Classical Heisenberg spins on the flattened diamond lattice, with J₁, J₂, J₃, J₄ and J₅

The infinite flattened diamond lattice has sites (0,0,0), (1,1,1), repeated with periods (0,0,4), (2,0,2) and (0,2,2), with metric R² = 7x² + 7y² + z². Each site has a classical unit vector S in three dimensions, and H = Σ J Sᵢ·Sⱼ, counting each pair once, with couplings labelled by symmetry class.

class | R² | example | pairs per site
1 | 15 | (0,0,0) to (1,1,1) | 2
2 | 16 | (0,0,0) to (0,0,4) | 1
3 | 23 | (0,0,0) to (−1,1,3) | 2
4 | 32 | (0,0,0) to (2,0,2) | 4
5 | 39 | (0,0,0) to (1,1,5) | 2

Bound the ground-state energy per site, E₀, for (J₁, J₂, J₃, J₄, J₅) = (−6, 3, −3, 1, −1), (−12, 11, 2, 7, −5), (−3, 1, 1, 2, 1) and (5, −1, −1, 1, −1).

Decimal bounds are rounded outwards (lower ones down, upper ones up). The field that saturates the spins is rounded up, and gaps come from the printed bounds.

The Luttinger–Tisza method relaxes |S| = 1 on every site to ⟨|S|²⟩ = 1 on average. The energy is then a quadratic form in Fourier modes, so E₀ ≥ min λ(k), where λ is the lowest eigenvalue of Λ = ½ Σ J e^(ik·r), summed over the separations r from one sublattice to another. Here k·r = ux + vy + wz, and the sublattices are those of (0,0,0) and (1,1,1). The nonzero upper entries are
Λ₁₁ = Λ₂₂ = J₂ cos 4w + 2J₄(cos 2u cos 2w + cos 2v cos 2w)
Λ₁₂ = 2J₁(cos u cos v cos w − i sin u sin v sin w) + 2J₃(cos u cos v cos 3w + i sin u sin v sin 3w) + 2J₅(cos u cos v cos 5w − i sin u sin v sin 5w)

Symmetric points of the zone, with some exact eigenvalues, are:
k₁ = (0°, 0°, 0°): J₂ + 4J₄ − 2J₁ − 2J₃ − 2J₅, 2J₁ + J₂ + 2J₃ + 4J₄ + 2J₅
k₂ = (90°, 0°, 0°): J₂ (×2)
k₃ = (90°, 0°, 45°): −J₂ (×2)
k₄ = (45°, 45°, 45°): J₁ − J₂ − J₃ − J₅, J₃ + J₅ − J₁ − J₂
k₅ = (90°, 90°, 0°): J₂ − 4J₄ (×2)

For (−6, 3, −3, 1, −1), in terms of each class's mean C = ⟨Sᵢ·Sⱼ⟩, the energy per site is E = −12C₁ + 3C₂ − 6C₃ + 4C₄ − 2C₅ ≥ −27. A squared sum of the spins a, b, c, … of a cluster is never negative, and averaging it over the cluster's symmetry images constrains these means. Brackets give the classes of its pairs. Elaborate squares can do better than simple ones, but are listed only where they match the best bound from λ.
On the triangle a (2,0,−2), b (0,0,0), c (1,1,1) [bc in class 1; ac in 3; ab in 4], ⟨|2c − a − b|²⟩ = 6 − 4C₁ − 4C₃ + 2C₄, so L₁ = 3 − 2C₁ − 2C₃ + C₄ ≥ 0.
On the triangle a (0,0,0), b (1,1,1), c (2,0,2) [ab, bc in 1; ac in 4], ⟨|2b − a − c|²⟩ = 6 − 8C₁ + 2C₄, so L₂ = 3 − 4C₁ + C₄ ≥ 0.
On (0,0,0), (1,1,1), (0,0,4) [ab in 1; ac in 2; bc in 3], ⟨|2b − a − c|²⟩ = 6 − 4C₁ + 2C₂ − 4C₃, so L₃ = 3 − 2C₁ + C₂ − 2C₃ ≥ 0.
On the tetrahedron a (−1,1,−1), b (0,0,0), c (1,1,1), d (0,0,4) [ab, bc in 1; bd in 2; cd in 3; ac in 4; ad in 5], ⟨|a − b + c − d|²⟩ = 4 − 4C₁ + 2C₂ − 2C₃ + 2C₄ − 2C₅, so L₄ = 2 − 2C₁ + C₂ − C₃ + C₄ − C₅ ≥ 0. So E + 13 = L₁ + L₂ + L₃ + 2L₄ ≥ 0.
In floating point, λ = −13, 3, −3, −5, −1 at the symmetric points. The least found is −13, at k₁.
Collinear spins at azimuth k·r + φ on the site at r (one φ for each sublattice), with k = (0°, 0°, 0°), φ = (0°, 0°), all at polar angle 90° (as whenever none is given), have C = (1, 1, 1, 1, 1) and E = −13. So E₀ = −13. Relative to the size of the upper bound, the gaps were 108% (bonds) and 0 (squares).

For (−12, 11, 2, 7, −5), E = −24C₁ + 11C₂ + 4C₃ + 28C₄ − 10C₅ ≥ −77.
On the sites of L₂, L₅ = ⟨|a − b + c|²⟩ = 3 − 4C₁ + 2C₄ ≥ 0.
On (0,0,−4), (0,0,0), (1,1,1) [bc in 1; ab in 2; ac in 5], L₆ = ⟨|a + b − c|²⟩ = 3 − 2C₁ + 2C₂ − 2C₅ ≥ 0.
On (1,1,−3), (0,0,0), (2,0,2) [ab in 3; bc in 4; ac in 5], ⟨|2a + b − c|²⟩ = 6 + 4C₃ − 2C₄ − 4C₅, so L₇ = 3 + 2C₃ − C₄ − 2C₅ ≥ 0.
On (0,0,0), (2,0,2), (0,0,4) [ac in 2; ab, bc in 4], L₈ = ⟨|a + b + c|²⟩ = 3 + 2C₂ + 4C₄ ≥ 0.
On a (0,0,0), b (1,1,1), c (2,0,2), d (1,−1,3), e (0,0,4) [ab, bc, cd, de in 1; ae in 2; ad, be in 3; ac, bd, ce in 4], ⟨|a − b + 2c − d + e|²⟩ = 8 − 12C₁ + 2C₂ − 4C₃ + 10C₄, so L₉ = 4 − 6C₁ + C₂ − 2C₃ + 5C₄ ≥ 0. So E + 343/8 = (7/4)L₅ + (1/4)L₆ + (19/4)L₇ + (31/8)L₈ + (11/4)L₉ ≥ 0.
Here λ = 9, 11, −11, −20, −17 at the symmetric points. The least found is −42.1225, at k = (90°, 90°, 24.4°). A grid of N steps along each reciprocal period misses at most B(2π/N)²/8, where B sums bounds on Λ's second derivatives in those phases. With B = 769/8, the grids N = 8, 64, 8192 (refined only where needed, in interval arithmetic) have the least λ = −41.9177, −42.0825, −42.1225, and so prove E₀ ≥ −49.4, −42.199, −42.1226.
Coplanar spins with k = (180°, 0°, 65.6°), φ = (0°, 180°) have C = (0.41310, −0.13226, −0.95732, −0.65869, 0.84805) and E ≤ −42.1223. So −42.1226 ≤ E₀ ≤ −42.1223. The gaps were 83% (bonds), 1.8% (squares) and 0.00071% (Luttinger–Tisza, at the level of rounding). The lower bound used only ⟨|S|²⟩ = 1, so it holds for every mode. The uniform mode has eigenvalue 9, so at magnetization M, E ≥ −42.1226 + 51.1226M², and a field h ≥ 102.25, which adds −hM, saturates the spins.

For (−3, 1, 1, 2, 1), E = −6C₁ + C₂ + 2C₃ + 8C₄ + 2C₅ ≥ −19.
On a (1,−1,−1), b (0,0,0), c (1,1,1), d (2,0,2), e (1,−1,3), f (0,0,4) [ab, bc, cd, de, ef in 1; ae, bf in 2; ad, be, cf in 3; ac, bd, ce, df in 4; af in 5], ⟨|a − b + c + d − e + f|²⟩ = 6 − 6C₁ − 4C₂ + 6C₃ + 2C₅, so L₁₀ = 3 − 3C₁ − 2C₂ + 3C₃ + C₅ ≥ 0.
On the tetrahedron a (2,0,−2), b (0,0,0), c (1,1,1), d (1,−1,3) [bc in 1; ac, bd in 3; ab, cd in 4; ad in 5], ⟨|a + b + c + d|²⟩ = 4 + 2C₁ + 4C₃ + 4C₄ + 2C₅, so L₁₁ = 2 + C₁ + 2C₃ + 2C₄ + C₅ ≥ 0.
On a (1,−1,−1), b (0,0,0), c (1,1,1), d (2,0,2), e (0,0,4) [ab, bc, cd in 1; be in 2; ad, ce in 3; ac, bd, de in 4; ae in 5], ⟨|a + b + c + d + 2e|²⟩ = 8 + 6C₁ + 4C₂ + 6C₃ + 8C₄ + 4C₅, so L₁₂ = 4 + 3C₁ + 2C₂ + 3C₃ + 4C₄ + 2C₅ ≥ 0. So E + 123/14 = (29/28)L₉ + (33/56)L₁₀ + (15/56)L₁₁ + (4/7)L₁₂ + (3/56)(1 + C₃) ≥ 0.
Here λ = 7, 1, −1, −6, −7 at the symmetric points. The least found is −8.7102, at k = (0°, 0°, 53.8°). With B = 191/8, the grids N = 8, 64, 8192 have the least λ = −8.2619, −8.7092, −8.71018, and so prove E₀ ≥ −10.2, −8.738, −8.7102, in 0.1 s.
Coplanar spins with k = (0°, 0°, 53.8°), φ = (0°, 0°) have C = (0.590606, −0.817145, −0.947768, −0.302370, −0.017452) and E ≤ −8.7101. So −8.7102 ≤ E₀ ≤ −8.7101. The gaps were 118% (bonds), 0.87% (squares) and 0.0011% (Luttinger–Tisza, all from the grid and rounding).

For (5, −1, −1, 1, −1), E = 10C₁ − C₂ − 2C₃ + 4C₄ − 2C₅ ≥ −19.
On the sites of L₁₂, ⟨|a + b + 2c + d − e|²⟩ = 8 + 10C₁ − 2C₂ − 2C₃ + 4C₄ − 2C₅, so L₁₃ = 4 + 5C₁ − C₂ − C₃ + 2C₄ − C₅ ≥ 0. So E + 9 = 2L₁₃ + (1 + C₂) ≥ 0.
Here λ = −3, −1, 1, −6, −5 at the symmetric points. The least found is −8.9437, at k = (0°, 0°, 42.4°). With B = 165/8, the grids N = 8, 64, 8192 have the least λ = −8.8995, −8.9435, −8.9437, and so prove E₀ ≥ −10.5, −8.969, −8.9438, in 0.1 s.
Coplanar spins with k = (0°, 0°, 42.4°), φ = (0°, 180°) have C = (−0.738455, −0.983571, 0.604599, 0.090633, 0.848048) and E ≤ −8.9437. So −8.9438 ≤ E₀ ≤ −8.9437. The gaps were 112% (bonds), 0.63% (squares) and 0.0011% (Luttinger–Tisza, all from the grid and rounding).